Temple and Schur bounds for Cr₃Mn₂ as an edge-capped cubane

Sites 1, 2, 5 are Cr³⁺ (s = 3/2); sites 3, 4 are Mn²⁺ (s = 5/2). H = Σ J Sᵢ·Sⱼ over 8 bonds (model values, cm⁻¹):
J = 10 on 1–2
J = 9 on 2–3
J = 8 on 1–3, 1–4, 1–5, 2–4, 2–5
J = 6 on 3–4
Bound E(S), the lowest energy of total spin S, and find the ground state's spin.

Bounds are rounded outwards (lower ones down, upper ones up), and the squared elements w and the terms of Schur's sum are rounded up. Errors and differences come from the printed numbers.

With S(…) summing spins, H is H₀ = 10 S₁·S₂ + 6 S₃·S₄ + 8 S(1,2)·S(3,4,5) plus V = S₂·S₃. If S(1,2), S(3,4) and S(3,4,5) have spins a, b and c, H₀ has Kambe's levels ε = a(a+1) + 3 b(b+1) − 4 c(c+1) + 4 S(S+1) − 90. Also S₂·S₃ ≥ −(3/2)×(5/2 + 1) = −5.25.

By Weyl, a sector's nth level is at least its nth ε − 5.25; ρ is this bound for n = 2. Its first Kambe state has ⟨H⟩ = η ≥ E, where each bond of V adds J × projection factors × the dot product of the groups it joins. V's squared elements w to other states follow from 6j symbols, and only nonzero ones are listed. Temple gives E ≥ η − Σw/(ρ − η) if η < ρ. The Schur complement gives E ≥ L if L < ρ and Σ w/(ε − 5.25 − L) ≤ η − L.

S = 5/2, 52 multiplets: (a, b, c) = (3, 4, 11/2) at ε = −126, (2, 3, 9/2) at −112, (3, 3, 9/2) at −106, (1, 2, 7/2) at −98, …
  η = −126 + 1×(1/2)×(4/11)×(−39/2) = −1425/11, between −129.5455 and −129.5454, and ρ = −117.25.
  To (2, 3, 9/2) at −112: w = 2
  To (3, 3, 9/2) at −106: w < 0.9091
  To (3, 5, 11/2) at −96: w < 0.1814
  To (2, 4, 9/2) at −88: w < 0.2455
  To (3, 4, 9/2) at −82: w < 0.1116
  To (2, 5, 9/2) at −58: w < 0.001137
  To (3, 5, 9/2) at −52: w < 0.0005166
  Temple: E ≥ −129.5455 − 3.4492536/12.2954 ≥ −129.827.
  Schur: L = −129.771 works, as 2/12.521 + 0.9091/18.521 + 0.1814/28.521 + 0.2455/36.521 + 0.1116/42.521 + 0.001137/66.521 + 0.0005166/72.521 ≤ 0.1598 + 0.0491 + 0.0064 + 0.0068 + 0.0027 + 0.0001 + 0.0001 = 0.225 ≤ 0.2255.

S = 3/2, 43 multiplets: (a, b, c) = (3, 3, 9/2) at ε = −126, (2, 2, 7/2) at −114, (3, 2, 7/2) at −108, (1, 1, 5/2) at −102, …
  η = −126 + 1×(1/2)×(1/3)×(−33/2) = −128.75, and ρ = −119.25.
  To (2, 2, 7/2) at −114: w < 2.712054
  To (3, 2, 7/2) at −108: w < 0.9040179
  To (3, 4, 9/2) at −102: w < 0.5092593
  To (2, 3, 7/2) at −96: w = 15/64 = 0.234375
  To (3, 3, 7/2) at −90: w = 5/64 = 0.078125
  To (2, 4, 7/2) at −72: w < 0.004960318
  To (3, 4, 7/2) at −66: w < 0.00165344
  Temple: E ≥ −128.75 − 4.444444958/9.5 ≥ −129.218.
  Schur: L = −129.116 works, as 2.712054/9.866 + 0.9040179/15.866 + 0.5092593/21.866 + 0.234375/27.866 + 0.078125/33.866 + 0.004960318/51.866 + 0.00165344/57.866 ≤ 0.274889 + 0.0569784 + 0.0232901 + 0.0084108 + 0.0023069 + 0.0000957 + 0.0000286 = 0.3659995 ≤ 0.366.

Diagonalization certifies −129.724315 ≤ E(5/2) ≤ −129.724314. Errors from that upper end, relative to η − E ≈ −129.5454 + 129.724314 = 0.178914, with Schur and Ritz keeping the lowest Kambe states exactly:
  Weyl: ≥ −131.25 (853%)
  Temple: ≥ −129.827 (57%)
  1 state: ≥ −129.771 (26%), ≤ −129.5454 (100%)
  2 states: ≥ −129.7315 (4.0%), ≤ −129.671 (30%)
  3 states: ≥ −129.7260 (0.94%), ≤ −129.709 (8.6%)
  5 states: ≥ −129.72498 (0.37%), ≤ −129.7163 (4.5%)
  9 states: ≥ −129.72443 (0.065%), ≤ −129.7220 (1.3%)
  16 states: ≥ −129.724318 (<0.01%), ≤ −129.724265 (0.027%)
Second-order perturbation theory, −129.5454 − 2/14 − 0.9091/20 − 0.1814/30 − 0.2455/38 − 0.1116/44 − 0.001137/68 − 0.0005166/74 ≈ −129.749, is too low by 14% of η − E.

For other spins Weyl gives E(1/2) ≥ −125.25 from (3, 2, 7/2), E(7/2) ≥ −125.25 from (3, 5, 13/2), E(9/2) ≥ −95.25 from (2, 5, 13/2), and no less for the rest. So S = 5/2 is lowest, by between −129.116 + 129.724314 = 0.608314 and −128.75 + 129.724315 = 0.974315 cm⁻¹.